Casimir bounds for Fe₈Mn₄ as a 12-site fragment of the honeycomb lattice

Sites 1, 4, 5, 6, 7, 9, 11, 12 are Fe³⁺ (s = 5/2); sites 2, 3, 8, 10 are Mn²⁺ (s = 5/2). H = Σ J Sᵢ·Sⱼ over 12 bonds (model values, cm⁻¹):
J = 30 on 4–7, 5–6, 6–9, 9–12
J = 20 on 1–2, 2–4, 3–4, 3–6, 7–8, 7–10, 8–11, 9–10
Bound E₀, the lowest of its 2.2×10⁹ energies, by splitting H into solvable pieces.

Bounds, including those in the coupled state's steps, are rounded outwards (lower ones down, upper ones up). Gaps, the slack and its shares come from the printed numbers.

If H is a sum of pieces, E₀ is at least the sum of their lowest eigenvalues. S(A) sums the spins on the sites A, so S(A)² = Σ s(s+1) + 2Σ Sᵢ·Sⱼ. Two such spins of sizes a and b, coupled to c (written a ⊗ b → c), have S(A)·S(B) = [c(c+1) − a(a+1) − b(b+1)]/2. Images are under (1 11)(2 8)(3 10)(4 7)(5 12)(6 9).

Minimizing each bond, E₀ ≥ −8×20×(5/2)×(5/2 + 1) − 4×30×(5/2)×(5/2 + 1) = −2450. That would need S₄·S(2,3,7) = −3×8.75 = −26.25, below its minimum −21.25.

A star is a site with some of its neighbours. A linear program shares the couplings among stars:
  20 S₂·S(1,4) ≥ −20×(5/2)×(5 + 1) = −300; likewise S₈·S(7,11)
  5 S₃·S(4,6) ≥ −5×(5/2)×(5 + 1) = −75; likewise S₁₀·S(7,9)
  15 S₄·S(3,7) ≥ −15×(5/2)×(5 + 1) = −225; likewise S₇·S(4,10)
  15 S₆·S(3,5) ≥ −15×(5/2)×(5 + 1) = −225; likewise S₉·S(10,12)
  15 S₆·S(5,9) ≥ −15×(5/2)×(5 + 1) = −225; likewise S₉·S(6,12)
Pairs in several pieces get their full J: 15 + 5 = 20 on 3–4, 3–6; 2×15 = 30 on 4–7, 5–6, 6–9 (and pairs equivalent by symmetry). So E₀ ≥ −2×300 − 2×75 − 2×225 − 2×225 − 2×225 = −2100.

Any state's mean energy bounds E₀ from above. A collinear state with 2, 3, 5, 7, 9, 11 down satisfies every bond and gives −4×187.5 − 8×125 = −1750. In a coupled state Sᵢ acts as gᵢS(A) (projection theorem), with g = 1 at first. Joining A to B adds the energy K times the product S(A)·S(B), where K = Σ J gᵢgⱼ over the bonds between them:
  Align S(2,3,7) to 15/2: g = 1/3.
  Align S(6,10,12) to 15/2: g = 1/3.
  S(6,10,12) with S₉, 15/2 ⊗ 5/2 → 5: product (30 − 63.75 − 8.75)/2 = −21.25, K = 2×30×(1/3) + 20×(1/3) = 80/3, energy −1700/3; g scales by (63.75 − 21.25)/30 = 17/12 and −5/12.
  S₁ with S(6,9,10,12), 5/2 ⊗ 5 → 15/2: product (63.75 − 8.75 − 30)/2 = 12.5, K = 0, energy 0; g scales by (8.75 + 12.5)/63.75 = 1/3 and 2/3.
  S(2,3,7) with S₄, 15/2 ⊗ 5/2 → 5: product (30 − 63.75 − 8.75)/2 = −21.25, K = 2×20×(1/3) + 30×(1/3) = 70/3, energy −2975/6; g scales by (63.75 − 21.25)/30 = 17/12 and −5/12.
  S(1,6,9,10,12) with S₅, 15/2 ⊗ 5/2 → 5: product (30 − 63.75 − 8.75)/2 = −21.25, K = 30×(17/54) = 85/9, energy −7225/36; g scales by (63.75 − 21.25)/30 = 17/12 and −5/12.
  S(2,3,4,7) with S₁₁, 5 ⊗ 5/2 → 15/2: product (63.75 − 30 − 8.75)/2 = 12.5, K = 0, energy 0; g scales by (30 + 12.5)/63.75 = 2/3 and 1/3.
  S(1,5,6,9,10,12) with S₈, 5 ⊗ 5/2 → 15/2: product (63.75 − 30 − 8.75)/2 = 12.5, K = 0, energy 0; g scales by (30 + 12.5)/63.75 = 2/3 and 1/3.
  S(1,5,6,8,9,10,12) with S(2,3,4,7,11), 15/2 ⊗ 15/2 → 0: product (0 − 63.75 − 63.75)/2 = −63.75, K = 20×(17/54)×(17/54) + 2×20×(289/972)×(17/54) + 20×(17/54)×(1/3) + 20×(1/3)×(1/3) > 10.04724, energy < −640.511.
So E₀ ≤ −1700/3 − 2975/6 − 7225/36 − 640.511 < −1903.7, with S = 0.

method | certified E₀ | relative gap to −1982.4
12 bonds | ≥ −2450.0 | 24%
+ 20 stars | ≥ −2100.0 | 5.9%
+ mixtures of S(A)², S(B)², S(A)·S(B) on pairs, ≤ 6 connected sites, stars or bicliques (0.3 s) | ≥ −2100.0 | 5.9%
SDP, ⟨O†O⟩ ≥ 0 for O linear in the spins (36 moments, <0.1 s) | ≥ −2450.1 | 24%
SDP, O quadratic (1167 moments, 2 s) | ≥ −1986.2 | 0.19%
collinear | ≤ −1750.0 | 12%
coupled | ≤ −1903.7 | 4.0%
matrix-product state (80 multiplets kept, S = 0, 2 s) | ≤ −1982.4 | 0

Uncertified ⟨Sᵢ·Sⱼ⟩, averaged over images, in the matrix-product state (coupled state in brackets): −7.90 (−6.70) on 1–2, −6.57 (−6.89) on 2–4, −6.95 (−6.53) on 3–4, −6.68 (−6.53) on 3–6, −6.96 (−7.08) on 4–7, −7.51 (−6.89) on 5–6, −6.63 (−7.08) on 6–9. The last split's slack, −1982.4 + 2100 = 117.6, divides among its pieces by how far their means in that state (from unrounded correlations) exceed their minima:
piece | mean | minimum | share with images
15 S₄·S(3,7) | −208.7 | −225 | 28%
15 S₆·S(5,9) | −212 | −225 | 22%
15 S₆·S(3,5) | −212.8 | −225 | 21%
20 S₂·S(1,4) | −289.4 | −300 | 18%
5 S₃·S(4,6) | −68.2 | −75 | 12%
Rounding makes the shares total 101%.